LiH³⁺ at a bond length of 1.5, 5gπ state: a lower bound for an excited state, by cutting at its nodes

An electron moves around two fixed nuclei on the z axis: A, of charge 3, at z = −0.75, and B, of charge 1, at z = 0.75. Its distances are a from A and b from B. In atomic units, without the constant Coulomb energy between A and B,
  H = −∇²/2 + V, with V = −3/a − 1/b.
Use the prolate spheroidal coordinates λ = 2(a + b)/3 and μ = 2(a − b)/3, and let p = λ² − μ², so that λ ≥ 1, −1 ≤ μ ≤ 1 and V = 8μ/(3p) − 16λ/(3p). The eigenfunctions with angular momentum 1 about the axis can be taken to be (x + iy) times a function of λ times a function of μ. E is the energy of the one with no nodes in λ and three nodes in μ, named here by its united-atom limit. Numerically, E ≈ −0.322145 (computed). The task is to prove E ≥ −0.3225 without a basis set.

With the factor x + iy taken out, 1.125p(H + 0.3225) acts as the sum of
  L = −(λ² − 1)∂²/∂λ² − 4λ∂/∂λ + 0.3628125λ² − 6λ and
  M = −(1 − μ²)∂²/∂μ² + 4μ∂/∂μ + 3μ − 0.3628125μ².
Let F be L's eigenvalue with no nodes, and G be M's with three nodes. If −0.3225 is replaced by a higher energy, F + G falls, because p > 0, and it vanishes at E. So the claim is that F + G ≥ 0. Numerically F ≈ −17.8510 and G ≈ 17.8754, so the two lower bounds can afford to lose 0.0244 between them.

To bound an eigenvalue with n nodes, cut the range at any n points. Vanishing there is n conditions, so by the min–max principle the eigenvalue is at least the lowest of the pieces' own lowest eigenvalues, for functions that vanish at the cuts. Nothing is lost if the cuts are at the true nodes. By Barta's inequality, a piece's lowest eigenvalue is at least the infimum of w = Lφ/φ, or Mφ/φ, for any smooth φ that is positive inside it. Take φ to be exp(−S) times a factor that vanishes at the cuts, with separate coefficients in S on each piece. Each round works on one variable, and first tries moving its cuts, if any are free to move. If there are none, or that wins back too little of the loss, it adds a term instead. The terms to try are drawn at random from a short list, with some constants sized from the computed mean of λ. They are judged by the total over the pieces, since moving the cuts can share out a gain. Optimized values are only computed. The losses come from the printed numbers, as does the final percentage, which is rounded up.

λ needs no cut.
On λ ≥ 1, with φ = exp(−αλ),
  w = −α²(λ² − 1) + (4α − 6)λ + 0.3628125λ².
The best choice is α ≈ 0.245, for which inf w ≈ −20.75.

First cut μ at the nodes of the united atom's spherical harmonic, μ = −0.65, 0 and 0.65.
On −1 ≤ μ ≤ −0.65, with φ = (−0.65 − μ) exp(−αμ),
  w = −α²(1 − μ²) + (3 − 4α)μ − 0.3628125μ² − 2α(1 − μ²)/(−0.65 − μ) − 4μ/(−0.65 − μ).
The best choice is α ≈ 1.78, for which inf w ≈ 14.4.
On −0.65 ≤ μ ≤ 0, with φ = −μ(0.65 + μ) exp(−αμ),
  w = −α²(1 − μ²) + (3 − 4α)μ − 0.3628125μ² + (−2 + 2.6μ + 10μ²)/(μ(0.65 + μ)) − 2α(1 − μ²)(−0.65 − 2μ)/(μ(0.65 + μ)).
The best choice is α ≈ 1.01, for which inf w ≈ 16.3.
On 0 ≤ μ ≤ 0.65, with φ = μ(0.65 − μ) exp(−αμ),
  w = −α²(1 − μ²) + (3 − 4α)μ − 0.3628125μ² − (−2 − 2.6μ + 10μ²)/(μ(0.65 − μ)) + 2α(1 − μ²)(0.65 − 2μ)/(μ(0.65 − μ)).
The best choice is α ≈ −0.873, for which inf w ≈ 18.3.
On 0.65 ≤ μ ≤ 1, with φ = (μ − 0.65) exp(−αμ),
  w = −α²(1 − μ²) + (3 − 4α)μ − 0.3628125μ² + 2α(1 − μ²)/(μ − 0.65) + 4μ/(μ − 0.65).
The best choice is α ≈ −1.63, for which inf w ≈ 19.6.

Round 1. The bounds lose 2.9 on F and 3.5 on G, so work on G. The lowest piece is −1 ≤ μ ≤ −0.65. A piece's level rises as it shrinks, so adjust the cuts numerically, towards equal bounds. Rounded, the new cuts are at μ = −0.692, −0.073 and 0.605, and inf w on the pieces is 17.16, 17.20, 17.24 and 17.18.

Round 2. The bounds lose 2.9 on F and 0.72 on G, so work on F. The best S is about 0.25λ, for which w is −5.9, −11.6, −19.1, −11.7 and 110.1 at λ = 1.3, 2.8, 6, 13.8 and 29.2. Try another term in S:
  term | inf w
  ln(λ) | −17.8549
  1/(10 + λ) | −18.4558
  ln(10 + λ) | −19.4639
  λ² | not tried, as it would send w to −∞ for large λ
  λ³ | not tried, as it would send w to −∞ for large λ
Keep ln(λ), so that S = αλ + β ln(λ).

Round 3. The bounds lose 0.0039 on F and 0.72 on G, so work on G. An attempt to move the cuts gains little. The piece whose bound is furthest below its own computed level is −0.073 ≤ μ ≤ 0.605, where the best S is about −0.67μ, for which w is 50.07, 18.94, 17.24, 18.07 and 22.44 at μ = −0.04, 0.11, 0.27, 0.42 and 0.55. Try another term in S:
  term | inf w on each piece
  1/(2 − μ) | 17.57, 18.00, 17.73, 17.48
  ln(2 − μ) | 17.56, 17.94, 17.81, 17.50
  ln(1 + μ²) | 17.44, 18.01, 18.21, 17.47
Keep ln(1 + μ²), which has the highest total, so that S = αμ + β ln(1 + μ²).

Round 4. The bounds lose 0.0039 on F and 0.44 on G, so work on G. The lowest piece is −1 ≤ μ ≤ −0.692. A piece's level rises as it shrinks, so adjust the cuts numerically, towards equal bounds. Rounded, the new cuts are at μ = −0.696, −0.074 and 0.611, and inf w on the pieces is 17.746, 17.748, 17.776 and 17.759.

Round 5. The bounds lose 0.0039 on F and 0.13 on G, so work on G. An attempt to move the cuts gains little. The piece whose bound is furthest below its own computed level is 0.611 ≤ μ ≤ 1, where the best S is about −6.576μ + 5.2 ln(1 + μ²), for which w is 19.22, 18.34, 17.84, 17.79 and 18.17 at μ = 0.63, 0.72, 0.81, 0.89 and 0.97. Try another term in S:
  term | inf w on each piece
  μ⁴ | 17.912, 17.752, 17.782, 17.924
  1/(2 + μ) | 17.907, 17.752, 17.776, 17.929
  μ² | 17.914, 17.751, 17.785, 17.930
Keep μ², which has the highest total, so that S = αμ + β ln(1 + μ²) + γμ².

Round 6. The bounds lose 0.0039 on F and 0.12 on G, so work on G. The lowest piece is −0.696 ≤ μ ≤ −0.074. A piece's level rises as it shrinks, so adjust the cuts numerically, towards equal bounds. Rounded, the new cuts are at μ = −0.6952, −0.0746 and 0.6094, and inf w on the pieces is 17.8520, 17.8502, 17.8515 and 17.8508.

Round 7. The bounds lose 0.0039 on F and 0.025 on G, so work on G. An attempt to move the cuts gains little. The piece whose bound is furthest below its own computed level is −0.0746 ≤ μ ≤ 0.6094, where the best S is about −1.0642μ + 0.76 ln(1 + μ²) − 0.1μ², for which w is 23.233, 17.864, 17.892, 17.852 and 18.209 at μ = −0.04, 0.11, 0.27, 0.42 and 0.55. Try another term in S:
  term | inf w on each piece
  1/(2 − μ) | 17.8529, 17.8802, 17.8572, 17.8514
  ln(2 + μ) | 17.8528, 17.8600, 17.9191, 17.8514
  μ⁴ | 17.8529, 17.8634, 17.8743, 17.8514
  1/(2 + μ) | 17.8528, 17.8605, 17.9190, 17.8514
  ln(2 − μ) | 17.8529, 17.8792, 17.8616, 17.8514
Keep 1/(2 + μ), which has the highest total, so that S = αμ + β ln(1 + μ²) + γμ² + δ/(2 + μ).

Round 8. The bounds lose 0.0039 on F and 0.024 on G, so work on G. The lowest piece is 0.6094 ≤ μ ≤ 1. A piece's level rises as it shrinks, so adjust the cuts numerically, towards equal bounds. Rounded, the new cuts are at μ = −0.69542, −0.07508 and 0.60978, and inf w on the pieces is 17.8699, 17.8700, 17.8701 and 17.8701.

The bounds are now about −17.8549 and 17.8699, whose sum is safely positive. So it is enough to prove F ≥ −17.86 and G ≥ 17.86. On each piece, try subsets of the terms, and keep the fewest that leave room for rounding. Round their coefficients one at a time, optimizing the rest again. With these rounded coefficients, each piece's inequality is one for a polynomial on an interval, and is proved by Bernstein subdivision:
  λ ≥ 1: φ = exp(−S) with S = 0.6λ − 2.936 ln(λ) gives w ≥ −17.86
  −1 ≤ μ ≤ −0.69542: φ = (−0.69542 − μ) exp(−S) with S = 6.545μ + 3 ln(1 + μ²) + 0.76μ² gives w ≥ 17.86
  −0.69542 ≤ μ ≤ −0.07508: φ = (0.69542 + μ)(−0.07508 − μ) exp(−S) with S = 2.059μ + ln(1 + μ²) − 0.4μ² + 1/(2 + μ) gives w ≥ 17.86
  −0.07508 ≤ μ ≤ 0.60978: φ = (0.07508 + μ)(0.60978 − μ) exp(−S) with S = 2.119μ − 0.285 ln(1 + μ²) − 0.36μ² + 13/(2 + μ) gives w ≥ 17.86
  0.60978 ≤ μ ≤ 1: φ = (μ − 0.60978) exp(−S) with S = −4.426μ + 2 ln(1 + μ²) + 0.59μ² gives w ≥ 17.86
Hence F + G ≥ 0, and E ≥ −0.3225, which is within 0.12% of the computed E.